Weighted clusters for the spin-1 Heisenberg model on the frustrated bilayer kagome lattice, J = (0.6, 0.5, 1)

Spins 1 sit on the infinite frustrated bilayer kagome lattice. Its 2D cell has six sites (A1 to A6), and A3(−1,1) is A3 shifted by (−1,1) cells. Each cell's 27 bonds form three symmetry classes:
class 1, J₁ = 0.6: A1–A3, A1–A3(−1,1), A1–A5, A1–A5(0,1), A2–A4, A2–A4(1,−1), A2–A6, A2–A6(1,0), A3–A5, A3–A5(1,0), A4–A6, A4–A6(0,1) (in a layer, making separate nets)
class 2, J₂ = 0.5: A1–A4, A2–A3, A5–A6 (rungs, making dimers)
class 3, J₃ = 1: A1–A2, A1–A2(−1,1), A1–A6, A1–A6(0,1), A2–A5, A2–A5(1,0), A3–A4, A3–A4(1,−1), A3–A6, A3–A6(1,0), A4–A5, A4–A5(0,1) (diagonals between the layers, making a connected net)
H = Σ J Sᵢ·Sⱼ counts each bond once, with ħ = 1. Bound the ground-state energy per site, e.

Bounds are rounded outwards (lower ones down, upper ones up), and a tiny safety margin can shift even round values. Gaps and percentages come from the printed numbers.

Let c₁, c₂, c₃ be the means of ⟨S·S⟩ over each class. Then e = 1.2 c₁ + 0.25 c₂ + 2c₃. Adding angular momenta shows −c₂ ≥ −1 on a bond, 4c₃ ≥ −5 on a four-arm star (A1, A2, A6, A6(0,1), A2(−1,1)) and 6c₁ + 3c₂ + 6c₃ ≥ −6 on a 6-site simplex (A1, A2, A3, A4, A5, A6). Multiplying by 0.35, 0.2 and 0.2 and summing gives e ≥ −2.5500.

Any state bounds e from above. These repeat a unit along the given cell vectors, perhaps with commuting or disjoint gates on top, so that interval arithmetic can evaluate them on the infinite lattice.
optimized unit | repeated by | e ≤
six unentangled spins | (1,0) (0,1) | −1.35 + 10⁻⁶
six spins with 27 commuting gates exp(−iθSᶻSᶻ), one a bond, in local axes | (1,0) (0,1) | −1.5793
one 10-site and one 8-site cluster | (1,0) (1,−3) | −1.5051
one 10-site and one 8-site cluster joined by four 3-site and two 2-site gates | (1,0) (1,−3) | −1.5951

For Anderson's cluster bound, spread one cell's total couplings, 7.2 for c₁, 1.5 for c₂ and 12 for c₃, over the matching terms in a cluster, to make an operator W. Averaged over its symmetry copies, ⟨W⟩ = 6e in the ground state, so e ≥ λ/6 for its lowest eigenvalue λ. The weights can be tuned, and other terms added with weights that cancel over equivalent places, since neither changes that average. These are six of 43 clusters tried with tuned weights, each the best trade-off of bound and simplicity in its size range, except V, picked as a weaker contrast:
I, a tetrahedron: A1, A2, A5, A6
II, a 5-site simplex: A1, A2, A4, A5, A6
III, a 5-site simplex with two of its 13 neighbours: A1, A2, A4, A5, A6, A5(1,0), A1(1,−1)
IV, a 6-site simplex with two of its twelve neighbours: A1, A2, A3, A4, A5, A6, A5(1,0), A1(1,−1)
V, a tetrahedron with four of its ten neighbours: A1, A2, A3, A4, A5(1,0), A5(0,1), A6(1,0), A6(0,1)
VI, a class-2 bond with its eight neighbours: A1, A4, A2, A3, A5, A6, A5(0,1), A6(0,1), A2(−1,1), A3(−1,1)

The table has certified lower bounds on e, with the number of free weights in brackets. The gap is from a row's best bound to the best trial state's energy, relative to that energy's magnitude, 1.5951.
cluster | sites | bonds by class | equal weights | tuned weights | added pair terms | added four-site terms | gap | seconds
I | 4 | 2+1+3 | −2.8941 | −2.4001 (1) | −2.4001 (2) | none free | 50% | <0.1
II | 5 | 4+2+4 | −2.7183 | −2.2453 (3) | −2.2402 (6) | −2.2402 (7) | 40% | 0.2
III | 7 | 5+2+6 | −2.4152 | −2.0006 (5) | −1.9613 (10) | −1.9595 (14) | 23% | 0.5
IV | 8 | 9+3+8 | −2.1860 | −1.9944 (9) | −1.9552 (18) | −1.9169 (51) | 20% | 5
V | 8 | 6+4+6 | −3.8592 | −3.7891 (3) | −3.7891 (6) | −3.7891 (16) | 138% | 0.6
VI | 10 | 12+5+12 | −1.9354 | −1.8846 (3) | −1.8644 (6) | not run | 17% | 7
On VI, tuned weights close 15% of the gap from −1.9354 and added pair terms 5.9%. The 7 sites of III beat the 8 of V by 1.8296.

Number the sites of VI from 1 to 10. Each row's terms share its weight evenly.
for | terms | equal weight | mean in a ground state of that W | tuned weight
c₁ | 1–4, 1–5, 1–7, 1–10, 2–3, 2–6, 2–8, 2–9 | 4.8 | −0.336 | 4.8
c₁ | 3–6, 4–5, 7–10, 8–9 | 2.4 | −0.647 | 2.4
c₂ | 1–2 | 0.3 | 0.831 | −0.1
c₂ | 3–4, 5–6, 7–8, 9–10 | 1.2 | 0.806 | 1.6
c₃ | 1–3, 1–6, 1–8, 1–9, 2–4, 2–5, 2–7, 2–10 | 8 | −0.610 | 9.6
c₃ | 3–5, 4–6, 7–9, 8–10 | 4 | −1.196 | 2.4
Equal weights let c₃ be −1.196 on 3–5 but −0.610 on the equivalent 1–3. Tuning gives these two terms the weights 0.60 and 1.2, and both means become −0.751 in a mixture of the tuned W's lowest states. For total Sᶻ = 0, 1, 2, 3, 4, W's lowest levels are −11.3073, −11.3073, −11.3073, −11.3072, −11.3038, and no other sector goes below the least of them. With these rounded weights, interval Cholesky factorization proves W ≥ −11.3073, so e ≥ −1.8846.

That optimum still tells apart operators that the lattice makes equivalent. Added terms equalize the set below, the best of up to four tried, using one of the three further free weights.
added terms | mean beforehand | weight
(S·S)² on 1–3, 1–6, 1–8, 1–9, 2–4, 2–5, 2–7, 2–10 | 1.595 | 0.67
(S·S)² on 3–5, 4–6, 7–9, 8–10 | 1.300 | −0.67
The six earlier weights are now 5.7, 1.5, 0.36, 1.14, 9.3, 2.7. With this rounding, W ≥ −11.1884, so e ≥ −1.8648, a gain of 0.0198. The table's −1.8644 comes from a separate certificate, with all six free weights tuned to seven decimals.

The best lower bound is the table's entry for VI with added pair terms, whose certificate isn't printed. So −1.8644 ≤ e ≤ −1.5951, which is 0.2451 to 0.5144 below the unentangled state's −1.35.
uncertified mean | optimum of cluster VI | best trial state | difference × coefficient in e
c₁ | −0.5132 | −0.4908 | 0.0269
c₂ | 0.8670 | 0.9104 | 0.0109
c₃ | −0.7326 | −0.6169 | 0.2314
The last column adds up to 0.2692, which differs from cluster VI's gap of 0.2693 owing to rounding.

Retuning cluster IV, without added terms, at other values of J₂ gives these bounds, beside its uncertified means:
J₂ | e ≥ | c₁ | c₂ | c₃
−0.1 | −2.2896 | −0.69 | 1.00 | −0.70
0.1 | −2.1901 | −0.68 | 0.99 | −0.71
0.3 | −2.0913 | −0.67 | 0.98 | −0.72
0.7 | −1.9026 | −0.55 | 0.86 | −0.77
0.9 | −1.8395 | 0.03 | 0.12 | −0.96
1.3 | −2.0010 | 0.89 | −1.20 | −1.15
Used as a trial state at another J₂, the original ground state has energy e + (0.5 c₂)(J₂ − 0.5), which can't be below that row's bound. Since e ≤ −1.5951, J₂ = 1.3 gives c₂ ≥ (−2.0010 + 1.5951)/0.4 ≥ −1.015.